Ground-state energy of soft matter in 3 dimensions with the Hertzian repulsion max(0, 1 − r/1.7)^(5/2)

Identical classical particles lie in 3 dimensions at mean density 1, with the pair energy v(r) = max(0, 1 − r/1.7)^(5/2). They may coincide. Bound e₀, the infimum of the energy per particle e over all periodic configurations, with any cell and any number of particles in it.

Bounds are rounded outwards (lower ones down, upper ones up). Unless stated otherwise, gaps come from the printed bounds.

Poisson summation gives, for any smooth and rapidly falling radial h,
e = [ĥ(0) − h(0)]/2 + ½ Σ n (v − h)(r) + ½ Σ m ĥ(k),
where n is the mean number of partners at distance r, m ≥ 0 is the Bragg intensity at |k| > 0 (1 for each reciprocal vector of a lattice), and transforms use exp(−2πik·x). The first term is Cohn and Kumar's bound if h ≤ v and ĥ ≥ 0. Numerically v̂(0) = 1.4254, and v̂ stays above −10⁻⁵ up to k = 4.

The best trial crystal from a wider scan, and four of its rivals, with each pair on a site costing v(0) = 1. Both v and e use the unrounded r, and e covers all shells, with the tail bounded.
crystal | per site | first three r (n) on other sites | v(r) | e, at most
rhombohedral (cos α = 0.1) | 1 | 1.005 (6), 1.348 (6), 1.49 (6) | 0.107, 0.0195, 0.00535 | 0.39550
simple cubic | 1 | 1 (6), 1.414 (12), 1.732 (8) | 0.109, 0.0116, 0 | 0.39592
fcc | 1 | 1.122 (12), 1.587 (6), 1.944 (24) | 0.0673, 0.00113, 0 | 0.4071
bcc | 2 | 1.375 (16), 1.587 (12), 2.245 (24) | 0.0160, 0.00113, 0 | 0.635
fcc | 2 | 1.414 (24), 2 (12), 2.449 (48) | 0.0116, 0, 0 | 0.640

A certificate of degree 3. With x = 0.8πr² and y = πk²/0.8, the transform takes x, x², x³ times e⁻ˣ to 1.5 − y, 3.75 − 5y + y², 13.125 − 26.25y + 10.5y² − y³ times 0.8^(−3/2) e⁻ʸ. So
h = (0.583 + 0.0847x + 0.15x² − 0.0257x³) e⁻ˣ has
ĥ = 0.8^(−3/2) (0.9352375 − 0.160075y − 0.11985y² + 0.0257y³) e⁻ʸ.
Interval arithmetic proves h ≤ v and ĥ ≥ 0. It's nearly tight at r = 0.93 (v = 0.1381, h = 0.1379), r = 1.59 (v = 0.001065, h = 0.001017) and k = 0.97 (ĥ = 0.00014). With ĥ(0) = 1.3070 it gives e₀ ≥ 0.362.

Higher degrees, verified in the same way, with the best of five widths. Gaps are relative to the correlation energy, 0.3172, by which the upper bound undercuts the 0.7127 of uncorrelated particles. The shells (uncertified) are the first with a weight over 0.001 in the relaxed optimum, the cheapest n, m ≥ 0 that obey Poisson's formula to that degree. No configuration need have them.
degree | x/πr² | r (n) | k (m) | lower bound | gap | seconds (for that width)
3 | 0.8 | 0.935 (5.12), 1.593 (32.5) | 0.969 (6.46) | 0.3637 | 10% | 0.06
7 | 0.8 | 0.989 (6.18), 1.516 (19.4), 2.283 (54.7) | 0.971 (5.41), 1.472 (18.7) | 0.38691 | 2.7% | 0.07
15 | 0.8 | 0.979 (5.86), 1.498 (18.7), 2.171 (31.7) | 0.967 (5.35), 1.468 (18.1) | 0.38844 | 2.2% | 0.1
27 | 1 | 0.979 (5.85), 1.498 (18.7), 2.154 (27.5) | 0.967 (5.34), 1.468 (18.1) | 0.38854 | 2.2% | 0.1
41 | 1.5 | 0.979 (5.85), 1.498 (18.7), 2.153 (27.4) | 0.967 (5.34), 1.468 (18.1) | 0.38854 | 2.2% | 0.4
So 0.38854 ≤ e₀ ≤ 0.39550.

The gap, from unrounded values, shell by shell in the best trial state:
shell | n or m | share of gap
r = 1.005 | 6 | 0.7%
r = 1.348 | 6 | 6.0%
r = 1.49 | 6 | under 0.1%
k = 1.004 | 6 | 14.0%
k = 1.354 | 6 | 21.0%
k = 1.484 | 6 | 0.3%
Farther shells supply 58.0%.

The last h also proves e₀ ≥ 0.669348ρ − 0.280808 at every density ρ.